Cutting an 11-site piece of the triangular lattice into fragments: lower bounds in the attractive Hubbard model

The sites, with one orbital each, lie on a triangular grid:

   1       2
 3   4   5   6   7
       8   9  10
            11

The 18 nearest-neighbour bonds are 3–4–5–6–7, 8–9–10–11, 1–3, 1–4, 2–5, 2–6, 4–8, 5–8, 5–9, 6–9, 6–10, 7–10 and 9–11. The Hamiltonian is H = −t Σ hᵢⱼ + U Σ nᵢ↑nᵢ↓, where hᵢⱼ = Σσ (c†ᵢσ cⱼσ + h.c.) hops along a bond. Here t = −1 and U = −6, so energies are in units of |t|.

We bound E₀, the lowest energy of this finite lattice model with 10 electrons, using interacting pieces of at most six sites.

Bounds are rounded outwards (lower ones down, upper ones up, after a tiny safety margin that can shift even round values). Gaps and percentages come from the printed numbers.

From above, the best determinant found gives −34.599 and a Lanczos vector of spin 0 over 213,444 determinants gives E₀ ≤ −36.213, with a hopping energy of −10.9. For a lower bound, put xᵢ = nᵢ − 1 and qᵢ = xᵢ²/2. Since Σxᵢ = −1, the on-site terms equal −6Σqᵢ + 3, and any multiple μ(Σxᵢ + 1) can be subtracted. If H is cut into pieces, E₀ is at least the sum of their lowest eigenvalues, each taken over all electron numbers N and spins S (Anderson's bound).

Start with the bonds. Each term is shared equally among those of the 18 pieces that contain it. Here μ = −1.2, which leaves a constant of 4.2. Like pieces share a row.

piece | how many | N, S | energy ≥
h₁₃ − 3(q₁ + q₃) + 0.6(x₁ + x₃) | 1 | 0, 0 | −4.201
h₁₄ − 3q₁ − 1.5q₄ + 0.6x₁ + 0.3x₄ | 4 | 2, 0 | −3.475
h₂₅ − 3q₂ − 1.2q₅ + 0.6x₂ + 0.24x₅ | 4 | 2, 0 | −3.384
h₄₅ − 1.5q₄ − 1.2q₅ + 0.3x₄ + 0.24x₅ | 3 | 2, 0 | −2.788
h₄₈ − 1.5q₄ − 2q₈ + 0.3x₄ + 0.4x₈ | 1 | 2, 0 | −3.064
h₅₆ − 1.2(q₅ + q₆) + 0.24(x₅ + x₆) | 3 | 2, 0 | −2.689
h₅₈ − 1.2q₅ − 2q₈ + 0.24x₅ + 0.4x₈ | 2 | 2, 0 | −2.967

So E₀ ≥ 4.2 − 4.201 − 4×3.475 − 4×3.384 − 3×2.788 − 3.064 − 3×2.689 − 2×2.967 = −52.866. The pieces' ground states disagree: ⟨q₁⟩ is 0.381 in {1, 4} but 0.500 in {1, 3} (the symmetry-averaged trial state has 0.453). Moving a little of a term to the piece where it contributes the higher energy raises the sum.

The next table tunes the shares, then adds a free-electron piece that spans the whole graph (its minimum is −Σ|one-electron levels|), and then lets overlapping pieces trade terms Sᵢ·Sⱼ, xᵢxⱼ and longer hops that cancel in the sum. Each entry has its own tuned μ. A piece that lies inside a larger one is dropped.

pieces | how many | sites in each | equal | tuned | free piece | trades | gap/hopping energy | seconds
bonds | 18 | 2 | −52.70 | −51.78 | −43.15 | −43.15 | 64% | 2.0
stars (a site and its neighbours) | 5 | 5–6 | −38.13 | −36.99 | −36.99 | −36.85 | 5.8% | 12
connected triples | 34 | 3 | −44.99 | −40.32 | −39.90 | −39.77 | 33% | 9.8
triangles | 8 | 3 | −41.04 | −40.34 | −39.90 | −39.89 | 34% | 1.5
connected sets of four | 60 | 4 | −43.68 | −38.20 | −38.20 | −38.11 | 17% | 110
fused triangles (joined in pairs where they share a bond) | 7 | 3–4 | −40.11 | −38.36 | −38.36 | −38.30 | 19% | 1.8

For the stars, the three steps remove 59%, 0% and 7% of the equal shares' gap.

Here is a whole certificate on the stars, with the shares from the column “tuned” rounded. Here μ = −0.35, which leaves a constant of 3.35. A piece's slack is its mean in the trial state less its bound.

piece | copies | N, S | energy ≥ | slack
h₁₃ + h₁₄ + h₃₄ + 0.35h₄₅ + 0.45h₄₈ + 0.05h₅₈ − 6(q₁ + q₃) − 5q₄ + 0.05q₅ − 0.3q₈ + 0.35(x₁ + x₃) + 0.3x₄ + 0.05x₈ | 1 | 6, 0 | −10.212 | 0.089
0.7(h₂₅ + h₅₉) + 0.3h₂₆ + 0.65(h₄₅ + h₈₉) + 0.55(h₄₈ + h₅₆) + 0.9h₅₈ + 0.1h₆₉ − 2.85q₂ − q₄ − 6.25q₅ − 5.35q₈ − 1.05q₉ + 0.15x₂ + 0.05(x₄ + x₆ + x₉) + 0.25x₅ + 0.3x₈ | 1 | 6, 0 | −10.311 | 0.283
0.3h₂₅ + 0.7h₂₆ + 0.4h₅₆ + 0.05h₅₉ + 0.75h₆₇ + 0.45(h₆₉ + h₆,₁₀ + h₇,₁₀) + 0.15h₉,₁₀ − 3.15q₂ + 0.1q₅ − 5.4q₆ − 3.5q₇ − 0.3q₉ − 0.95q₁₀ + 0.2(x₂ + x₇) + 0.1x₅ + 0.25x₆ + 0.15x₁₀ | 1 | 6, 0 | −8.092 | 0.163
0.05(h₅₆ + h₅₈) + 0.25h₅₉ + 0.4h₆₉ + 0.2h₆,₁₀ + 0.35h₈₉ + 0.5(h₉,₁₀ + h₁₀,₁₁) + 0.75h₉,₁₁ + 0.1q₅ − 0.55q₆ − 0.35q₈ − 4.55q₉ − 1.15q₁₀ − 3.6q₁₁ + 0.25x₉ + 0.1x₁₀ + 0.2x₁₁ | 1 | 6, 0 | −6.301 | 0.224
0.25(h₆₇ + h₉,₁₁) + 0.05h₆₉ + 0.35(h₆,₁₀ + h₉,₁₀) + 0.55h₇,₁₀ + 0.5h₁₀,₁₁ − 0.05q₆ − 2.5q₇ − 0.1q₉ − 3.9q₁₀ − 2.4q₁₁ + 0.05(x₆ + x₉) + 0.15(x₇ + x₁₁) + 0.1x₁₀ | 1 | 4, 0 | −5.483 | 0.075

So E₀ ≥ 3.35 − 10.212 − 10.311 − 8.092 − 6.301 − 5.483 = −37.049. The slacks add up to 0.834, which is this certificate's gap up to rounding, and 34% of that lies in the piece on {2, 4, 5, 6, 8, 9}. The best entry in the table of all the cuts gives −36.85 ≤ E₀ ≤ −36.213.